Lowest energy at 4 flux quanta per cell in a rectangular lattice with plane group pg

A spinless charge in the infinite plane has H = (−i∇ − A)² + V, with

V = −0.2 C₁ − 0.1 C₂ + 0.1 C₃
C₁ = cos x
C₂ = sin x cos y
C₃ = sin 2y

The coordinates are the phases bᵢ·r of the cell's reciprocal basis, so ∇² = ∂x² + 0.5∂y², with energies in units of ħ²b₁²/2m. Reciprocal vectors G = (h, j) have integer entries, and |G|² = h² + 0.5j². Lengths are in units of 1/b₁. The field B = curl A is uniform, and B times the cell's area is 2π × 4. Bound the bottom E₀ of the spectrum.

Bounds are rounded outwards (lower ones down, upper ones up) unless marked ≈, and the factors exp(−X/2) and √(1 − exp(−X)) below are rounded up. Percentages come from the printed numbers.

The cell's area is 4π²/√0.5, so B ≈ 0.4501582, and without V the Landau levels are (2n + 1)B. Term by term V ≥ −(0.2×1 + 0.1×1 + 0.1×1) = −0.4, and subdividing the cell proves V ≥ v = −0.313. Hence E₀ ≥ B + v ≥ 0.137. By the diamagnetic inequality, E₀ is also at least its value with no field, which plane waves put above −0.024. To mix the two, let K = (−i∇ − A)² ≥ B and write H = 0.9K + (0.1K + V). The bracket is at least the bottom of −0.1∇² + V, which plane waves put above −0.138. So E₀ ≥ 0.9B − 0.138 ≥ 0.267, better than either.

Let P project on the lowest Landau level. It turns a wave exp(iG·r) into exp(−X/2) times a unitary, with X = |G|²/2B. These are the waves of V and V²:

wave | G² | sum of coefficients' sizes ≤ | X | exp(−X/2) ≤
C₁ | 1 | 1 | 1.1107 | 0.574
C₂ | 1.5 | 1 | 1.666 | 0.435
C₃ | 2 | 1 | 2.22 | 0.330
C₄ = sin x sin y | 1.5 | 1 | 1.666 | 0.435
C₅ = cos 2y | 2 | 1 | 2.22 | 0.330
C₆ = cos x sin 2y | 3 | 1 | 3.3322 | 0.189
C₇ = cos 2x | 4 | 1 | 4.44 | 0.109
C₈ = sin 2x cos y | 4.5 | 1 | 5.00 | 0.083
C₉ = sin x sin 3y | 5.5 | 1 | 6.11 | 0.048
C₁₀ = cos 2x cos 2y | 6 | 1 | 6.66 | 0.036
C₁₁ = cos 4y | 8 | 1 | 8.89 | 0.012

So ‖PVP‖ ≤ 0.2×0.574 + 0.1×0.435 + 0.1×0.33 = 0.1913. Each wave leaks out of the level with amplitude √(1 − exp(−X)), so the squared coupling to higher levels is at most (0.2×0.819 + 0.1×0.901 + 0.1×0.945)² ≤ 0.1214. It's also at most ‖PV²P‖, and
V² = 0.0275 − 0.01 C₄ + 0.0025 C₅ − 0.04 C₆ + 0.0175 C₇ + 0.02 C₈ − 0.01 C₉ − 0.0025 C₁₀ − 0.005 C₁₁
makes that at most 0.0275 + 0.01×0.435 + 0.0025×0.33 + 0.04×0.189 + 0.0175×0.109 + 0.02×0.083 + 0.01×0.048 + 0.0025×0.036 + 0.005×0.012 ≤ 0.0445. The two blocks of H are at least B − 0.1913 ≥ 0.2588 and 3B + v ≥ 1.0374. The 2×2 matrix with that diagonal and squared coupling 0.0445 gives E₀ ≥ 0.205, which is no improvement. From above, the level's Gaussian state damps each wave by exp(−X). Centred at (0, 2/3)π, where C₁ ≈ 1.00, C₂ ≈ 0 and C₃ ≈ −0.87, it gives E₀ ≤ 0.375.

The unitaries for (1, 0) and (0, 1) commute up to exp(±2πi × 1/4), so they reduce to 4×4 clock and shift matrices, times phases exp(iθ₁) and exp(iθ₂). Now let P keep N levels. At each θ, Ritz's method gives an upper bound. Any E < (2N + 1)B + v is a lower one if no eigenvalue falls below it on subtracting [PV²P − (PVP)²]/[(2N + 1)B + v − E] (Schur). The best state's energy is stationary in θ, so a grid of half-spacing δ misses it by at most ½Σ|V(G)|(|h| + |j|)²δ² ≈ 0.500δ², an allowance that the lower bounds include.

N | (2N + 1)B + v | E₀ ≥ | E₀ ≤ | width/(B − E₀) | allowance for θ | time
1 | 1.04 | 0.306 | 0.327 | 16% | 0.00011 | 0.1 s
2 | 1.94 | 0.3177 | 0.3266 | 6.8% | 0.00011 | 0.1 s
4 | 3.74 | 0.31974 | 0.32048 | 0.57% | 1.2×10⁻⁵ | 0.2 s
8 | 7.34 | 0.319830 | 0.319846 | 0.012% | 1.2×10⁻⁵ | 0.3 s
20 | 18.14 | 0.319830 | 0.319843 | 0.010% | 1.2×10⁻⁵ | 1.3 s

So 0.319830 ≤ E₀ ≤ 0.319843, and the lattice lowers the energy by between 0.130315 and 0.130329. The lowest level's upper bound alone finds 95% of the proved 0.130315. At other fields:

flux quanta | B | E₀ | B − E₀
0 | 0 | [−0.024, −0.023] | [0.023, 0.024]
2 | 0.2251 | [0.133, 0.134] | [0.091, 0.093]
4 | 0.4501582 | [0.319830, 0.319843] | [0.130315, 0.130329]
8 | 0.9003 | [0.727, 0.728] | [0.172, 0.174]